Raising a lower bound for paired electrons, a few operators at a time: the valence electrons of MgF⁻ at 1.75 Å

MgF⁻, with its nuclei 1.75 Å apart along z. We keep 10 electrons in 8 localized RHF/cc-pVDZ orbitals, and freeze the other 12. Filled in the mean field: 1 = s(F), 2 = pz(F), 3 = px(F), 4 = py(F), 5 = s(Mg). Empty: 6 = px(Mg), 7 = py(Mg), 8 = sp(Mg).

We keep only the states in which every orbital is empty or holds a pair (seniority zero), so that each orbital is a pseudospin. Let b_p remove the pair from orbital p, and n_p = b_p†b_p. Operators on different orbitals commute, b_p b_p = 0 and b_p b_p† = 1 − n_p. Then H = Σ ε_p n_p + Σ_(p<q) [V_pq n_p n_q + K_pq (b_p†b_q + b_q†b_p)], where ε is the energy of a pair, V the repulsion of two pairs and K the exchange integral. It is defined by these rounded values, in millihartree, and any others are zero.
ε1 = −13070, ε2 = −11214, ε3 = −11102, ε4 = −11102, ε5 = −3319, ε6 = −3801, ε7 = −3801, ε8 = −4873
V12 = 2987, V13 = 2975, V14 = 2975, V15 = 754, V16 = 960, V17 = 960, V18 = 1295, V23 = 2942, V24 = 2942, V25 = 751, V26 = 949, V27 = 949, V28 = 1282, V34 = 2926, V35 = 746, V36 = 929, V37 = 942, V38 = 1293, V45 = 746, V46 = 942, V47 = 929, V48 = 1293, V56 = 843, V57 = 843, V58 = 801, V67 = 876, V68 = 869, V78 = 869
K12 = 167, K13 = 165, K14 = 165, K15 = 1, K16 = 6, K17 = 6, K18 = 31, K23 = 41, K24 = 41, K25 = 1, K26 = 3, K27 = 3, K28 = 18, K34 = 40, K35 = 1, K36 = 23, K37 = 2, K38 = 14, K45 = 1, K46 = 2, K47 = 23, K48 = 14, K56 = 50, K57 = 50, K58 = 30, K67 = 14, K68 = 20, K78 = 20

E₀ is the lowest energy of this H for 5 pairs. Leaving out states can only raise the energy, so a lower bound for this H is not one for the whole active space. ⟨H⟩ is linear in the moments, the expectation values of normal-ordered products. As H is real, we can take the state to be real, so that a product and its adjoint have the same moment. Minimizing ⟨H⟩ over all values of the moments that meet a chosen set of necessary conditions is a semidefinite program, and gives a lower bound (the moment or sum-of-squares hierarchy, or bootstrap).

The conditions that we impose are:
- Products of occupations have the moments of some probability distribution over determinants with 5 pairs. Any other moment has the box bounds ±0.5.
- The square O†O has ⟨O†O⟩ ≥ 0 for every real combination O of the operators in a chosen basis, so that their moment matrix ⟨A†B⟩ is positive semidefinite. The basis can hold products of b, b† and n on up to two orbitals. The matrix has a block for each change in the number of pairs: b (with nb), b† (with nb†), b†b (with 1, n and nn), bb and b†b†. A moment enters the program when it first appears in H or in a condition, so a larger basis can bring new unknowns. So we test a candidate on the known part of its matrix, leaving out the operators whose products with it are new moments.

This H is small enough to diagonalize, so we do that first. To make a trial state, we take the main kets of the exact lowest state, and optimize and round their amplitudes. This trial state, which we don't normalize, gives an upper bound. Its kets list the orbitals that hold a pair.
ψ = 1000|1 2 3 4 5⟩ − 149|1 2 3 4 6⟩ − 149|1 2 3 4 7⟩ − 38|1 2 3 4 8⟩ − 16|1 2 4 5 6⟩ − 16|1 2 3 5 7⟩ − 11|1 3 4 5 8⟩ − 9|1 2 3 5 8⟩ − 9|1 2 4 5 8⟩ − 8|2 3 4 5 8⟩ + 3|1 2 3 6 7⟩ + 3|1 2 4 6 7⟩ + 2|1 2 4 6 8⟩ + 2|1 3 4 6 8⟩ + 2|1 2 3 7 8⟩ + 2|1 3 4 7 8⟩ + |2 3 4 6 8⟩ + |2 3 4 7 8⟩
Its energy is U ≈ −29080.450, and its correlation energy, counted from its first ket, is 17.5. The orbitals hold 2.00, 2.00, 2.00, 2.00, 1.91, 0.04, 0.04 and 0.00 electrons, each rounded separately. By the gap we mean U minus the lower bound, and by a gain or loss a rise or fall of the lower bound. We also use E₀ to judge our progress and decide when to stop.

We start with these operators in the basis:
Block b: b1, b2, b3, b4, b5, b6, b7, b8
The bound is then −29613.

At each step we look for single operators or small groups that would rule out the current minimizer, and shortlist them, mainly by cheap estimates that use ψ. We try each candidate by solving again, and keep the one that raises the bound most per operator. Those that we show or work through are picked afterwards: the winner, and a sample that favours large gains and violations. Choices are made before rounding, and ties or very near ties are broken arbitrarily. Gains, losses and computed bounds follow from the rounded gaps, so a very small gain or loss shows as zero. Moments, matrix entries, weights and other diagnostics are each rounded from unrounded values, so they can disagree in the last digits, or show as zero when small. Numbers are computed in floating point unless they are called proved. Proved bounds are rounded outwards, and the windows between them come from the printed numbers, as do percentages. By the minimizer we mean the optimal moments, taken near their analytic centre if they aren't unique.

The dual solution is a certificate: it writes ⟨H⟩ as the bound plus nonnegative terms, such as weighted squares. A term's slack is its value in ψ, so the slacks add up to the gap and show where the bound, or ψ, falls short. In a tight certificate, an operator's square can therefore have a large weight only if the operator nearly annihilates ψ. A certificate's split into squares isn't unique, so squares that we quote in different places can come from different splits. In tables, O combines the new operators, and perhaps some already in the basis, so that its square has a negative average at the minimizer.

Step 1. The gap is 533. We try 31 candidates, and show 8.
Terms with most slack, taking at most one from each block: the square of b1 + 0.68 b2 + 0.67 b3 + 0.67 b4 + … with weight 90 has 212; 211(0.5 + ⟨b1†b2⟩) has 105; 209(0.5 + ⟨b1†b3⟩) has 105.
The off-diagonal moments that lower the minimizer's energy most, relative to ψ, are ⟨b1†b2⟩ = −0.5 (0.00 in ψ; coefficient 334 in ⟨H⟩, counting every term with this moment), ⟨b1†b3⟩ = −0.5 (0.00 in ψ; coefficient 330 in ⟨H⟩) and ⟨b1†b4⟩ = −0.5 (0.00 in ψ; coefficient 330 in ⟨H⟩).
add | O | ⟨O†O⟩ | in ψ | gain
n1, b1†b2, n1n2 | b1†b2 + 0.8 n1 − 0.6 n1n2 | −0.76 | 0.040 | 116
n1b4 | b4 − 0.9 n1b4 + 0.4 b1 | −0.23 | 0.17 | 108
n2b1 | b1 − 0.9 n2b1 + 0.4 b2 | −0.23 | 0.17 | 115
n3b1 | b1 − 0.9 n3b1 + 0.4 b3 | −0.23 | 0.17 | 114
n5b2 | b2 − 0.9 n5b2 + 0.5 b5 | −0.19 | 0.29 | 0
b1†, b2†, b5† | b2† + 0.9 b1† + 0.8 b5† | −2.1 | 0.03 | 119
b1†, n1b2† | b1† + n1b2† | −1.0 | <0.01 | 116
n1b2†, n2b1† | n1b2† + n2b1† | −1.0 | <0.01 | 116
We keep n2b1. To see why n2b1 and b1 go together, note that n2b1|1 2 3 4 5⟩ = b1|1 2 3 4 5⟩. So this ket of ψ is annihilated by n2b1 − b1. Its square averages to less than 0.001 in ψ, against 1.0 for n2b1 alone. The new certificate has n2b1 in the square of b1 − 0.81 n2b1 + 0.2 b2 + 0.19 b3 + …, with weight 777.

Step 2. The gap is 418. We try 31 candidates, and show 8.
The minimizer has ⟨b1†b4⟩ = −0.5 (0.00 in ψ; coefficient 330 in ⟨H⟩), ⟨n1⟩ = 1, ⟨n4⟩ = 1 and ⟨n1n4⟩ = 1. For O = b1 − 0.9 n4b1 + 0.4 b4,
⟨O†O⟩ = ⟨n1⟩ + 0.81⟨n1n4⟩ + 0.16⟨n4⟩ − 1.8⟨n1n4⟩ + 0.8⟨b1†b4⟩ = 1.00 + 0.81 + 0.16 − 1.80 − 0.40 = −0.23, against 0.17 in ψ.
Adding n4b1 would bring in 6 new moments. It gains 113.
Other candidates:
add | O | ⟨O†O⟩ | in ψ | gain
b1†b2, b3†b2 | b1†b2 + b3†b2 | −1.0 | <0.01 | 135
n1b3 | b3 − 0.9 n1b3 + 0.4 n2b1 | −0.23 | 0.17 | 127
n2b5 | b5 − 0.9 n2b5 + 0.4 b2 | −0.23 | 0.17 | 3
n3b1 | b1 − 0.9 n3b1 + 0.4 b3 | −0.23 | 0.17 | 113
n2b1†, n2b3† | n2b1† + n2b3† | −1.0 | <0.01 | 135
n3b1†, n2b3† | n3b1† + n2b3† | −1.0 | <0.01 | 135
n4b1†, n2b4† | n4b1† + n2b4† | −1.0 | <0.01 | 135
We keep n1b3. Note that n1b3|1 2 3 4 5⟩ = b3|1 2 3 4 5⟩. So this ket of ψ is annihilated by n1b3 − b3. Its square averages to less than 0.001 in ψ, against 1.0 for n1b3 alone. The new certificate has n1b3 in the square of b3 − n1b3 + 0.05 n2b1 + …, with weight 2543.

Step 3. The gap is 290.6. We try 31 candidates, and show 10.
Off the diagonal, the energy is lowered most by ⟨b1†b4⟩ = −0.49 (0.00 in ψ; coefficient 330 in ⟨H⟩), ⟨b2†b3⟩ = −0.5 (0.00 in ψ; coefficient 82 in ⟨H⟩), ⟨b2†b4⟩ = −0.42 (0.00 in ψ; coefficient 82 in ⟨H⟩) and ⟨b3†b4⟩ = −0.39 (0.00 in ψ; coefficient 80 in ⟨H⟩).
The minimizer has ⟨n1b3†b4⟩ = −0.41 (0.00 in ψ; coefficient 0 in ⟨H⟩), ⟨n4⟩ = 1, ⟨n1n3⟩ = 1.00 and ⟨n3n4⟩ = 1. For O = b4 − 0.9 n3b4 + 0.4 n1b3,
⟨O†O⟩ = ⟨n4⟩ + 0.81⟨n3n4⟩ + 0.16⟨n1n3⟩ − 1.8⟨n3n4⟩ + 0.8⟨n1b3†b4⟩ = 1.000 + 0.810 + 0.160 − 1.800 − 0.328 = −0.158, against 0.17 in ψ.
Adding n3b4 would bring in 7 new moments. It gains 13.7.
Other candidates:
add | O | ⟨O†O⟩ | in ψ | gain
b1†b2, b4†b2 | b1†b2 + b4†b2 | −1.0 | <0.01 | 149.3
n1b4 | b4 − 0.9 n1b4 + 0.4 n2b1 | −0.23 | 0.17 | 121.7
n1b4, n2b4, n4b1 | b1 + n2b4 − 0.8 n1b4 − 0.8 n4b1 | −0.92 | 0.081 | 165.2
n3b5 | b5 − 0.9 n3b5 − 0.4 n1b3 | −0.23 | 0.17 | 0.7
n4b1 | n2b1 − 0.9 n4b1 + 0.4 b4 | −0.23 | 0.17 | 123.4
n4b2 | b2 − 0.9 n4b2 + 0.4 b4 | −0.17 | 0.17 | 9.6
b2†, b4†, n1b3† | b2† + n1b3† + 0.9 b4† | −2.5 | <0.01 | 74.4
n2b1†, n1b4† | n2b1† + n1b4† | −1.0 | <0.01 | 149.3
n4b1†, n2b4† | n4b1† + n2b4† | −1.0 | <0.01 | 149.3
We keep n4b1. Note that n4b1|1 2 3 4 5⟩ = n2b1|1 2 3 4 5⟩. So this ket of ψ is annihilated by n4b1 − n2b1. Its square averages to less than 0.001 in ψ, against 1.0 for n4b1 alone. The new certificate has n4b1 in the square of n4b1 − 0.68 n2b1 − 0.33 b1 − 0.17 b4 + …, with weight 930.

If a square averages to −v at the minimizer, forcing it up to zero should raise the bound by about kv²/2, where k is its stiffness. A new operator often gains more than that, since it allows other squares too. One extra solve gives the stiffness of every square: 1/k = gᵀ(∇²Φ)⁻¹g, where g is the gradient of that average with respect to the independent moments, and Φ = −μ Σ log det is the interior-point solver's barrier, summed over the blocks and scalar inequalities, at the central path's point with μ = gap/200. These estimates can be a poor guide, so we leave them out at steps where box bounds account for much of the gap, and out of a step's table, or its set of worked examples, if that has an estimate far above the gap.

Step 4. The gap is 167.2. We try 31 candidates, and show 6.
Off the diagonal, the energy is lowered most by ⟨b2†b4⟩ = −0.5 (0.00 in ψ; coefficient 82 in ⟨H⟩), ⟨b2†b3⟩ = −0.50 (0.00 in ψ; coefficient 82 in ⟨H⟩), ⟨b1†b4⟩ = −0.10 (0.00 in ψ; coefficient 330 in ⟨H⟩) and ⟨b3†b4⟩ = −0.39 (0.00 in ψ; coefficient 80 in ⟨H⟩).
The minimizer has ⟨n2b1†b4⟩ = −0.15 (0.00 in ψ; coefficient 0 in ⟨H⟩), ⟨n4⟩ = 0.98, ⟨n1n2⟩ = 0.99, ⟨n1n4⟩ = 0.980 and ⟨n1n2n4⟩ = 0.97. For O = b4 − 0.9 n1b4 + 0.9 n2b1 − 0.9 n4b1,
⟨O†O⟩ = ⟨n4⟩ + 1.62⟨n1n4⟩ + 0.81⟨n1n2⟩ − 1.8⟨n1n4⟩ + 1.8⟨n2b1†b4⟩ − 1.62⟨n1n2n4⟩ = 0.98 + 1.59 + 0.80 − 1.76 − 0.27 − 1.57 = −0.23, against 0.011 in ψ.
Adding n1b4 would bring in 5 new moments, and give the enlarged matrix the lowest eigenvalue −0.072, whose eigenvector's square has stiffness 15000, which suggests a gain of 39. It gains 24.9.
Other candidates:
add | lowest eigenvector of the enlarged matrix | eigenvalue −v | eigenvector's square in ψ | k | kv²/2 | gain
b2†b1, b3†b1 | 0.7 b3†b1 + 0.7 b2†b1 | −0.49 | <0.001 | 380 | 46 | 18.9
n4b2 | 0.7 b2 − 0.6 n4b2 + 0.3 b4 + 0.2 n2b1 + … | −0.12 | 0.10 | 4900 | 35 | 22.8
b2†, b4† | 0.7 b2† + 0.7 b4† | −0.49 | <0.001 | 950 | 114 | 20.9
b2†, b4†, n1b3† | 0.6 b2† + 0.6 n1b3† + 0.6 b4† | −0.92 | <0.001 | 670 | 284 | 80.6
n2b4†, n4b2† | 0.7 n4b2† + 0.7 n2b4† | −0.49 | <0.001 | 950 | 114 | 20.9
We keep b2†, b4† and n1b3†.

Step 5. The gap is 86.6. We try 30 candidates, and show 12.
Slack in each block or other part of the certificate, leaving out any that rounds to zero: box bounds 5, determinants 1, b 80, b† 1.
(a) The minimizer has ⟨b4†b5⟩ = 0.5 (0.00 in ψ; coefficient 2 in ⟨H⟩), ⟨n4⟩ = 0.97 and ⟨n4n5⟩ = 0.94. For O = b4† − n4b5†,
⟨O†O⟩ = [1 − ⟨n4⟩] + [⟨n4⟩ − ⟨n4n5⟩] − 2⟨b4†b5⟩ = 0.03 + 0.03 − 1.00 = −0.94, against 0.039 in ψ.
Adding n4b5† would bring in the new moments ⟨n4b2†b5⟩ and ⟨n1n4b3†b5⟩, and give eigenvalue −0.47 and stiffness 120, so we expect 13. It gains 3.1. The new minimizer satisfies this square mainly by moving ⟨b4†b5⟩ from 0.5 to 0.03.
(b) The minimizer has ⟨b1†b4⟩ = −0.17 (0.00 in ψ; coefficient 330 in ⟨H⟩) and ⟨n1⟩ = 1.00. For O = b1† + 0.9 b4†,
⟨O†O⟩ = [1 − ⟨n1⟩] + 0.81[1 − ⟨n4⟩] + 1.8⟨b1†b4⟩ = 0.00 + 0.02 − 0.31 = −0.29, against less than 0.001 in ψ.
Adding b1† would give eigenvalue −0.24 and stiffness 3300, so we expect 95, except that a gain can't exceed the gap. It gains 71.7.
(c) The minimizer has ⟨n1n4⟩ = 0.968. For O = b4 + 0.9 b1 − 0.9 n1b4 − 0.9 n4b1,
⟨O†O⟩ = ⟨n4⟩ + 0.81⟨n1⟩ + 1.62⟨n1n4⟩ + 1.8⟨b1†b4⟩ − 3.42⟨n1n4⟩ = 0.97 + 0.81 + 1.57 − 0.31 − 3.31 = −0.27, against 0.010 in ψ.
Adding n1b4 would bring in 5 new moments, and give eigenvalue −0.091 and stiffness 8900, so we expect 37. It gains 30.1.
Gains from other candidates: b1†b2 and b4†b2 → 16.0; b3†b1, n4 and b5†b1 → 7.5; n1b2 → 28.4; b5† → 8.5; n2b1† → 60.7; n3b1† → 8.0; n4b1† → 60.4; n4b1† and n4b5† → 65.7; n1b5† → 3.6.
We keep b1†.

Step 6. The gap is 14.89. We try 31 candidates, and show 12.
Slack by part: box bounds 6.4, determinants 0.3, b 7.6, b† 0.6.
Terms with most slack: the square of b3 − 0.95 n1b3 + 0.55 b8 + 0.33 b7 + … with weight 438 has 4.7; 5.2(0.5 − ⟨n1b3†b5⟩) has 2.6; 5.1(0.5 − ⟨b4†b5⟩) has 2.5.
(a) The minimizer has ⟨b4†b5⟩ = 0.5 (0.00 in ψ; coefficient 2 in ⟨H⟩), ⟨n1b3†b5⟩ = 0.5 (0.00 in ψ; coefficient 0 in ⟨H⟩), ⟨n1⟩ = 1.00, ⟨n4⟩ = 1.00, ⟨n5⟩ = 0.91, ⟨n1n3⟩ = 1.00 and ⟨n1b3†b4⟩ = 0.00. For O = b5† − 0.8 b4† − 0.8 n1b3†,
⟨O†O⟩ = [1 − ⟨n5⟩] + 0.64[1 − ⟨n4⟩] + 0.64[⟨n1⟩ − ⟨n1n3⟩] − 1.6⟨b4†b5⟩ − 1.6⟨n1b3†b5⟩ + 1.28⟨n1b3†b4⟩ = 0.09 + 0.00 + 0.00 − 0.80 − 0.80 + 0.00 = −1.51, against 0.04 in ψ.
Adding b5† would constrain ⟨n1b3†b5⟩, ⟨b4†b5⟩ and ⟨b1†b5⟩, whose box-bound terms have slack 2.6 + 2.5 + 1.3 = 6.4. It gains 8.84.
(b) The minimizer has ⟨n4n5⟩ = 0.91. For O = b5 − 0.9 n4b5 − 0.4 b4,
⟨O†O⟩ = ⟨n5⟩ + 0.81⟨n4n5⟩ + 0.16⟨n4⟩ − 1.8⟨n4n5⟩ − 0.8⟨b4†b5⟩ = 0.91 + 0.74 + 0.16 − 1.64 − 0.40 = −0.23, against 0.17 in ψ.
Adding n4b5 would bring in 7 new moments. It gains 3.05.
(c) The minimizer has ⟨n1n5⟩ = 0.91. For O = b3†b1 − 0.9 b5†b1,
⟨O†O⟩ = [⟨n1⟩ − ⟨n1n3⟩] + 0.81[⟨n1⟩ − ⟨n1n5⟩] − 1.8⟨n1b3†b5⟩ = 0.00 + 0.07 − 0.90 = −0.83, against 0.031 in ψ.
Adding b3†b1 and b5†b1 would constrain ⟨n1b3†b5⟩, whose box-bound term has slack 2.6. They gain 3.13.
Gains from other candidates: the constant, b3†b1 and b5†b1 → 4.04; b3†b5, n1n3 and n3n5 → 3.14; n1b5 → 2.56; b3† → 1.29; b3† and b6† → 8.85; b6† → 7.34; b7† → 7.35; n1b5† → 5.10; n3b5† → 3.13.
We keep b5†.

Step 7. The gap is 6.05. We try 31 candidates, and show 9.
Terms with most slack: the square of b3 − 0.97 n1b3 + 0.51 b8 + 0.33 b7 + … with weight 802 has 3.1.
(a) The minimizer has ⟨b2†b3⟩ = −0.018 (0.000 in ψ; coefficient 82 in ⟨H⟩), ⟨n1⟩ = 0.999, ⟨n2⟩ = 1.000, ⟨n3⟩ = 1.000, ⟨n1n2⟩ = 0.999, ⟨n1n3⟩ = 0.999 and ⟨n1b2†b3⟩ = 0.000. For O = b1†b2† + b1†b3†,
⟨O†O⟩ = [1 − ⟨n1⟩ − ⟨n2⟩ + ⟨n1n2⟩] + [1 − ⟨n1⟩ − ⟨n3⟩ + ⟨n1n3⟩] + 2[⟨b2†b3⟩ − ⟨n1b2†b3⟩] = 0.000 + 0.000 − 0.036 = −0.036, against 0 in ψ.
Adding b1†b2† and b1†b3† would give eigenvalue −0.018 and stiffness 4500, so we expect 0.73. They gain 0.71.
(b) For O = b2† + b3†,
⟨O†O⟩ = [1 − ⟨n2⟩] + [1 − ⟨n3⟩] + 2⟨b2†b3⟩ = 0.000 + 0.000 − 0.036 = −0.036, against 0.0007 in ψ.
Adding b3† would give eigenvalue −0.025 and stiffness 5200, so we expect 1.6. It gains 1.40.
Gains from other candidates: b1†b2 and b1†b3 → 0.69; n1b2 → 0.69; n1b4 → 0.65; n3b2 → 0.70; b8† → 1.13; n2b3† → 0.71; n3b6† and n6b3† → 0.85.
We keep b3†.

Step 8. The gap is 4.65. We try 31 candidates, and show 8.
Off the diagonal, the energy is lowered most by ⟨b3†b6⟩ = −0.07 (−0.02 in ψ; coefficient 46 in ⟨H⟩), ⟨b4†b7⟩ = −0.07 (−0.02 in ψ; coefficient 46 in ⟨H⟩) and ⟨b1†b8⟩ = −0.05 (−0.01 in ψ; coefficient 62 in ⟨H⟩).
add | eigenvector | −v | in ψ | k | kv²/2 | gain
b3†b6, n1n3 | b3†b6 + 0.07 n1n3 | −0.0051 | 0.0030 | 31000 | 0.40 | 1.01
n1b8, n2b8, n4b8 | 0.8 n1b8 − 0.4 b8 − 0.4 n2b8 − 0.4 n4b8 + … | −0.0023 | 0.0021 | 110000 | 0.29 | 1.44
n4b7 | 0.7 b7 − 0.7 n4b7 + 0.05 b4 | −0.0027 | 0.0018 | 100000 | 0.36 | 1.01
b6† | 0.7 b3† + 0.7 n1b3† + 0.3 b5† + 0.1 b6† + … | −0.014 | 0.0077 | 3500 | 0.34 | 1.11
b8† | 0.7 b1† + 0.4 b2† + 0.3 b3† + 0.07 b8† + … | −0.0044 | 0.0025 | 56000 | 0.54 | 1.77
n2b1†, n1b8† | 0.7 b1† + 0.7 n2b1† + 0.3 b3† + 0.3 n1b3† + … | −0.0055 | 0.0035 | 28000 | 0.42 | 1.29
n4b1†, n1b8† | 0.7 b1† + 0.7 n4b1† + 0.3 b3† + 0.3 n1b3† + … | −0.0055 | 0.0035 | 28000 | 0.42 | 1.29
n1b6† | 0.7 b3† + 0.7 n1b3† + 0.1 b1† + 0.1 n1b6† | −0.011 | 0.0065 | 7400 | 0.45 | 1.09
We keep b8†. The new certificate has b8† in the square of b1† + 0.72 b3† − 0.44 n1b3† + 0.018 b8† + …, with weight 1386, and its cross terms with b8† supply 50 of the coefficient 62 of ⟨b1†b8⟩ in ⟨H⟩.

Step 9. The gap is 2.879. We try 22 candidates, and show 8.
Slack by part: determinants 0.31, b 2.31, b† 0.26.
Off the diagonal, the energy is lowered most by ⟨b3†b6⟩ = −0.07 (−0.02 in ψ; coefficient 46 in ⟨H⟩), ⟨b4†b7⟩ = −0.07 (−0.02 in ψ; coefficient 46 in ⟨H⟩), ⟨b1†b6⟩ = −0.018 (0.000 in ψ; coefficient 12 in ⟨H⟩) and ⟨b1†b7⟩ = −0.018 (0.000 in ψ; coefficient 12 in ⟨H⟩).
add | eigenvector | −v | in ψ | k | kv²/2 | gain
b3†b6, n1n3 | b3†b6 + 0.07 n1n3 | −0.0052 | 0.0031 | 31000 | 0.42 | 0.946
n3b6 | 0.7 b6 − 0.7 n3b6 + 0.03 b3 + 0.03 n1b3 | −0.0027 | 0.0018 | 100000 | 0.36 | 0.946
n4b7 | 0.7 b7 − 0.7 n4b7 + 0.05 b4 | −0.0027 | 0.0018 | 100000 | 0.36 | 0.946
b6† | 0.7 b3† + 0.7 n1b3† + 0.3 b5† + 0.1 b6† + … | −0.015 | 0.0076 | 3700 | 0.42 | 1.164
n1b6† | 0.7 b3† + 0.7 n1b3† + 0.2 b1† + 0.1 n1b6† | −0.011 | 0.0068 | 7300 | 0.44 | 1.011
n3b6† | 0.7 b3† + 0.7 n1b3† + 0.1 n3b6† | −0.010 | 0.0065 | 7400 | 0.37 | 0.950
n3b6†, n6b3† | 0.6 n6b3† + 0.6 b3† + 0.6 n1b3† + 0.1 n3b6† | −0.016 | 0.0094 | 3400 | 0.44 | 0.959
n4b7† | b4† + 0.2 b1† + 0.08 n4b7† | −0.0055 | 0.0036 | 27000 | 0.41 | 0.983
We keep b6†. Note that b3†|1 2 4 5 6⟩ = b6†|1 2 3 4 5⟩. These kets have amplitudes −16 and 1000 in ψ, so they cancel in b3† + 0.016 b6†. Its square averages to 0.000080 in ψ, against 0.00033 for b3† alone. The new certificate has b6† in the square of b3† + 0.34 b1† + 0.13 b2† + 0.024 b6† + …, with weight 678, and its cross terms with b6† supply 33 of the coefficient 46 of ⟨b3†b6⟩ in ⟨H⟩.

Step 10. The gap is 1.715. We try 21 candidates, and show 10.
Terms with most slack: the square of b7 + 0.16 b5 + 0.08 b8 + 0.07 b4 + … with weight 317 has 1.16.
(a) The minimizer has ⟨b4†b7⟩ = −0.072 (−0.02 in ψ; coefficient 46 in ⟨H⟩), ⟨n4n7⟩ = 0.0267 (0.021 in ψ), ⟨n4⟩ = 1.00 and ⟨n7⟩ = 0.0267. For O = b4†b7 + 0.1 n4,
⟨O†O⟩ = [⟨n7⟩ − ⟨n4n7⟩] + 0.01⟨n4⟩ + 0.2⟨b4†b7⟩ = 0.0000 + 0.0100 − 0.0144 = −0.0044, against 0.0071 in ψ.
Adding n4 and b4†b7 would give eigenvalue −0.0052 and stiffness 31000, so we expect 0.42. They gain 0.951.
(b) The minimizer has ⟨n4⟩ = 0.9999, ⟨n5⟩ = 0.95, ⟨b4†b5⟩ = 0.000 and ⟨b5†b7⟩ = −0.14. For O = b4† + 0.3 b5† + 0.1 b7†,
⟨O†O⟩ = [1 − ⟨n4⟩] + 0.09[1 − ⟨n5⟩] + 0.01[1 − ⟨n7⟩] + 0.6⟨b4†b5⟩ + 0.2⟨b4†b7⟩ + 0.06⟨b5†b7⟩ = 0.0001 + 0.0045 + 0.0097 + 0.0000 − 0.0144 − 0.0084 = −0.0085, against 0.0039 in ψ.
Adding b7† would give eigenvalue −0.011 and stiffness 11000, so we expect 0.67. It gains 1.183.
(c) For O = b7 − 0.9 n4b7 + 0.1 b4,
⟨O†O⟩ = ⟨n7⟩ + 0.81⟨n4n7⟩ + 0.01⟨n4⟩ − 1.8⟨n4n7⟩ + 0.2⟨b4†b7⟩ = 0.0267 + 0.0216 + 0.0100 − 0.0481 − 0.0144 = −0.0042, against 0.0073 in ψ.
Adding n4b7 would bring in 7 new moments, and give eigenvalue −0.0027 and stiffness 100000, so we expect 0.36. It gains 0.951.
Gains from other candidates: the constant and b4†b7 → 0.951; n3 and b3†b6 → 0.008; n1b5, n3b5 and n5b3 → 0.037; n3b6 → 0.008; n6b3† → 0.009; n4b7† → 0.993; n4b7† and n7b4† → 1.002.
We keep b7†. Note that b4†|1 2 3 5 7⟩ = b7†|1 2 3 4 5⟩. These kets have amplitudes −16 and 1000 in ψ, so they cancel in b4† + 0.016 b7†. Its square averages to 0.000080 in ψ, against 0.00033 for b4† alone. The new certificate has b7† in the square of b4† + 0.39 b1† + 0.15 b2† + 0.03 b7† + …, with weight 552, and its cross terms with b7† supply 30 of the coefficient 46 of ⟨b4†b7⟩ in ⟨H⟩.

Step 11. The gap is 0.532. We try 19 candidates, and show 9.
Terms with most slack: 534⟨n1n2n4n5n6⟩ has 0.13; 534⟨n1n2n3n5n7⟩ has 0.13; the square of b3† + 0.68 b4† + 0.64 b1† − 0.32 n1b3† + … with weight 613 has 0.08.
Off the diagonal, the energy is lowered most by ⟨b3†b6⟩ = −0.026 (−0.016 in ψ; coefficient 46 in ⟨H⟩), ⟨b4†b7⟩ = −0.026 (−0.016 in ψ; coefficient 46 in ⟨H⟩), ⟨b2†b8⟩ = −0.0124 (−0.0111 in ψ; coefficient 36 in ⟨H⟩) and ⟨b1†b8⟩ = −0.0085 (−0.0079 in ψ; coefficient 62 in ⟨H⟩).
add | eigenvector | −v | in ψ | k | kv²/2 | gain
n3, b3†b5, n3n5 | b3†b5 − 0.09 n3 + 0.09 n3n5 | −0.00040 | 0.00022 | 870000 | 0.070 | 0.045
b3†b6, n1n3 | b3†b6 + 0.03 n1n3 | −0.00067 | 0.00011 | 110000 | 0.025 | 0.009
n1b5, n3b5, n5b3 | 0.8 n3b5 − 0.4 n1b5 − 0.4 b5 − 0.08 n5b3 + … | −0.00027 | 0.00016 | 2000000 | 0.073 | 0.045
n3b6 | 0.7 b6 − 0.7 n3b6 + … | −0.00034 | 0.000059 | 420000 | 0.024 | 0.009
n7b8 | 0.8 b8 − 0.6 n7b8 − 0.2 b7 | −0.00033 | 0.00018 | 160000 | 0.009 | 0.006
n5b3† | 0.9 n5b3† + 0.3 b3† + 0.3 n1b3† − 0.1 b5† | −0.00062 | 0.00046 | 260000 | 0.050 | 0.045
n6b3† | 0.8 n6b3† + 0.4 b3† + 0.4 n1b3† + 0.04 b6† | −0.0013 | 0.00032 | 27000 | 0.023 | 0.009
n5b4† | 0.9 n5b4† + 0.4 b4† − 0.1 b5† | −0.00056 | 0.00037 | 380000 | 0.060 | 0.045
n7b4† | 0.9 n7b4† + 0.5 b4† + 0.04 b7† | −0.0011 | 0.00022 | 41000 | 0.025 | 0.009
We keep n5b3†. The new certificate has n5b3† in the square of n5b3† + 0.23 b3† − 0.23 n1b3† − 0.08 b5†, with weight 128.

Step 12. The gap is 0.487. We try 26 candidates, and show 10.
add | eigenvector | −v | in ψ | k | kv²/2 | gain
1, b4†b5, b5†b7 | 0.9 b4†b5 − 0.3 b5†b7 − 0.05 | −0.00022 | 0.00016 | 3300000 | 0.080 | 0.029
b3†b6, n1n3 | b3†b6 + 0.024 n1n3 | −0.00059 | 0.000078 | 200000 | 0.035 | 0.031
n3b6 | 0.7 b6 − 0.7 n3b6 + … | −0.00029 | 0.000042 | 760000 | 0.032 | 0.031
n5b3 | 0.7 b7 − 0.6 b6 + 0.3 n5b3 − 0.3 b8 + … | −0.0063 | 0.0048 | 2600 | 0.052 | 0.037
n5b6 | 0.8 n5b6 + 0.6 b6 + 0.09 b5 + … | −0.00035 | 0.000029 | 680000 | 0.042 | 0.074
n6b3† | 0.8 n6b3† + 0.4 b3† + 0.4 n1b3† + 0.2 n5b3† + … | −0.0012 | 0.00023 | 50000 | 0.036 | 0.071
n6b3†, n5b6† | 0.6 n6b3† + 0.6 b3† + 0.4 b6† − 0.4 n5b6† + … | −0.0082 | 0.0030 | 1400 | 0.047 | 0.157
n5b4† | 0.9 n5b4† + 0.4 b4† − 0.1 b5† + 0.1 b3† + … | −0.00058 | 0.00037 | 380000 | 0.064 | 0.044
n7b4† | 0.9 n7b4† + 0.5 b4† + 0.04 b7† | −0.0011 | 0.00022 | 41000 | 0.025 | 0.008
n5b7† | 0.9 b3† − 0.4 b7† + 0.3 n5b7† − 0.07 b5† + … | −0.0047 | 0.0032 | 3400 | 0.038 | 0.025
We keep n6b3† and n5b6†.

Step 13. The gap is 0.330. We try 31 candidates, and show 11.
Terms with most slack: 534⟨n1n2n3n5n7⟩ has 0.13; the square of b4† + 0.6 b1† + 0.29 b2† + 0.23 b3† + … with weight 512 has 0.07.
(a) The minimizer has ⟨n5b6†b8⟩ = −0.13 (0.00 in ψ; coefficient 0 in ⟨H⟩), ⟨n5n6⟩ = 0.00 and ⟨n5n8⟩ = 0. For O = b5b6 + b5b8,
⟨O†O⟩ = ⟨n5n6⟩ + ⟨n5n8⟩ + 2⟨n5b6†b8⟩ = 0.00 + 0.00 − 0.26 = −0.26, against 0.001 in ψ.
Adding b5b6 and b5b8 would give eigenvalue −0.13 and stiffness 3.1, so we expect 0.026. They gain 0.014.
(b) The minimizer has ⟨n8⟩ = 0.00. For O = b8 + n5b6,
⟨O†O⟩ = ⟨n8⟩ + ⟨n5n6⟩ + 2⟨n5b6†b8⟩ = 0.00 + 0.00 − 0.26 = −0.26, against 0.002 in ψ.
Adding n5b6 would bring in the new moments ⟨n2n5b1†b6⟩ and ⟨n4n5b1†b6⟩, and give eigenvalue −0.15 and stiffness 2.6, so we expect 0.029. It gains 0.016.
(c) The minimizer has ⟨b4†b5⟩ = 0.0042 (0.0026 in ψ; coefficient 2 in ⟨H⟩). For A = n5b4†, B = b5† and C = n5b6†,
⟨A†A⟩ = ⟨n5⟩ − ⟨n4n5⟩ = 0
⟨A†B⟩ = ⟨b4†b5⟩ = 0.0042, ⟨B†B⟩ = 1 − ⟨n5⟩ = 0.044
⟨A†C⟩ = ⟨n5b4†b6⟩ = −0.001, ⟨B†C⟩ = ⟨b5†b6⟩ = −0.14, ⟨C†C⟩ = ⟨n5⟩ − ⟨n5n6⟩ = 0.96
So O = A − 0.2B − 0.02C has ⟨O†O⟩ = −0.00062, against 0.00028 in ψ.
Adding n5b4† would bring in 6 new moments, and give eigenvalue −0.0011 and stiffness 190000, so we expect 0.11. It gains 0.077.
Gains from other candidates: n4 and b4†b7 → 0.009; b5†b6 and b5†b8 → 0.014; n4b7 → 0.009; n5b7 → 0.015; n5b8 → 0.014; n6b3 → 0.022; n7b4† → 0.009; n5b7† → 0.005.
We keep n5b4†. The new certificate has n5b4† in the square of n5b4† + 0.22 n5b3† − 0.15 b5† + …, with weight 128.

Step 14. The gap is 0.253. We try 31 candidates, and show 8.
add | eigenvector | −v | in ψ | k | kv²/2 | gain
b7†b6, n5n7 | 0.7 n5n7 − 0.7 b7†b6 | −0.082 | 0.010 | 24 | 0.081 | 0.021
n5b3 | 0.9 b8 − 0.4 b7 − 0.2 n5b3 + 0.1 n1b3 + … | −0.0028 | 0.0025 | 5400 | 0.021 | 0.030
n5b6 | 0.7 n5b6 + 0.5 b8 − 0.5 b7 − 0.04 b5 + … | −0.14 | <0.001 | 3.9 | 0.038 | 0.023
n5b7 | 0.7 n5b7 − 0.7 b6 − 0.09 b5 + … | −0.091 | 0.0001 | 24 | 0.10 | 0.170
n5b8 | 0.7 n5b8 + 0.7 b6 + 0.09 b5 + … | −0.10 | <0.001 | 2.5 | 0.013 | 0.025
n5b7† | 0.5 b7† + 0.5 b6† − 0.5 n5b7† − 0.5 n5b6† + … | −0.025 | 0.023 | 87 | 0.027 | 0.013
b5b6, b5b7 | 0.7 b5b7 − 0.7 b5b6 | −0.092 | 0.0002 | 23 | 0.10 | 0.021
b5†b6†, b5†b7† | 0.7 b5†b7† + 0.7 b5†b6† | −0.048 | 0.044 | 23 | 0.026 | 0.008
We keep n5b7.

Steps 15 and 16, showing only what we keep:
step | gap | add | O | ⟨O†O⟩ | in ψ | gain
15 | 0.083 | n6b3 | b8 − 0.6 b7 − 0.5 b6 − 0.13 b5 + 0.1 n6b3 + 0.01 b2 | −0.00014 | 0.00025 | 0.007
16 | 0.076 | n5b2† | n5b2† − 0.35 b5† − 0.05 b7† − 0.05 n5b6† | −0.00030 | 0.000071 | 0.009

With 19 operators added, the bound is −29080.517 and the gap is 0.067. We stop here, because little is left to gain in this way.

Gains from completing one block: b†b → 0.047; b → 0.047; b† → 0.047; bb → 0.016; b†b† → 0.010.
Putting every allowed operator into the basis would leave a gap of 0.020.

For a proof in whole numbers, we take the conditions that we chose, and leave out operators or split blocks wherever that loses little. We then search for whole numbers near their sum-of-squares certificate for 40⟨H⟩, by lattice reduction and simulated annealing. Each Gram matrix Z below is given by its lower triangle. It is positive semidefinite, since in Gaussian elimination every pivot is positive, and so Σ Z_AB ⟨A†B⟩ ≥ 0.

b8: 24125
n5b7: 0 17158
b6: 789 −22 11782
b7: 788 −345 560 11778
b5: 1166 −61 1866 1865 600
n6b3: 57 0 −333 −18 −50 11
b4: 234 278 21 195 41 0 10
b3: 252 17 203 21 43 −5 3 6
b2: 337 39 37 17 21 0 4 4 5
b1: 217 0 −9 0 7 1 2 2 3 2
Pivots: 24125, 17158, 11756, 11721, 0.15, 1.3, 0.03, 0.08, 0.09, 0.009

b1†: 94707
n5b3†: 0 30443
b2†: 6677 10448 25299
n5b4†: 0 −2114 5104 24324
n6b3†: −1 9968 0 0 22208
b3†: 6598 −13761 1636 2638 −11465 22051
b4†: 6598 −524 1636 −9057 0 1597 21500
n5b2†: 0 −19317 −8342 −5166 0 8869 62 20057
b5†: 33 158 −189 −3446 50 −161 3445 208 889
n5b6†: 0 731 114 −612 240 −671 499 −512 157 57
b6†: 249 −300 83 113 115 602 59 398 −23 −29 33
b7†: 240 −17 103 −278 18 59 725 −39 135 22 0 28
b8†: 1023 0 383 0 −57 308 326 0 34 0 11 12 20
Pivots: 94707, 30443, 21243, 22577, 18275, 11756, 16845, 2455, 99, 3.3, 0.05, 0.02, 0.02

Subtract the averages of all these from 40⟨H⟩. For example, these coefficients of 40⟨H⟩ split as follows:
⟨b1†b8⟩: 2480 = 434 (b) + 2046 (b†)
⟨b2†b8⟩: 1440 = 674 (b) + 766 (b†)
⟨b3†b6⟩: 1840 = 406 (b) + 1434 (b†)
⟨b4†b7⟩: 1840 = 390 (b) + 1450 (b†)
⟨b5†b6⟩: 4000 = 3732 (b) + 268 (b†)
⟨b5†b7⟩: 4000 = 3730 (b) + 270 (b†)
⟨b5†b8⟩: 2400 = 2332 (b) + 68 (b†)
⟨b6†b7⟩: 1120 = 1120 (b)
The part of the remainder that has only occupations is −164527 − 428095⟨n1⟩ − 423266⟨n2⟩ − 422035⟨n3⟩ − 422590⟨n4⟩ − 144974⟨n5⟩ − 163067⟨n6⟩ − 163790⟨n7⟩ − 219025⟨n8⟩ + 119480⟨n1n2⟩ + 119000⟨n1n3⟩ + 119000⟨n1n4⟩ + 30160⟨n1n5⟩ + 38400⟨n1n6⟩ + 38400⟨n1n7⟩ + 51800⟨n1n8⟩ + 117680⟨n2n3⟩ + 117680⟨n2n4⟩ + 33413⟨n2n5⟩ + 37960⟨n2n6⟩ + 37960⟨n2n7⟩ + 51280⟨n2n8⟩ + 117040⟨n3n4⟩ + 32761⟨n3n5⟩ + 36437⟨n3n6⟩ + 37680⟨n3n7⟩ + 51720⟨n3n8⟩ + 36050⟨n4n5⟩ + 37680⟨n4n6⟩ + 37160⟨n4n7⟩ + 51720⟨n4n8⟩ + 13783⟨n5n6⟩ + 17252⟨n5n7⟩ + 32040⟨n5n8⟩ + 35040⟨n6n7⟩ + 34760⟨n6n8⟩ + 34760⟨n7n8⟩ + 19936⟨n3n5n6⟩.
Its lowest values on determinants are −1163223 on n1n2n3n4n5, −1163223 on n1n2n3n4n6, −1163223 on n1n2n3n4n7, −1163138 on n1n2n3n4n8, −1162913 on n1n2n4n5n6 and −1162901 on n1n2n3n5n7.
Every other moment cancels.
So E₀ ≥ −1163223/40. The computed bound was −29080.517, so this shorter proof gives up 0.058.

With the trial state, we have proved −29080.575 ≤ E₀ ≤ −29080.450, a window of 0.125, or 0.71% of ψ's correlation energy. Our earlier diagonalization gave E₀ ≈ −29080.470, so the lower bound is off by 0.105 and the upper by 0.020.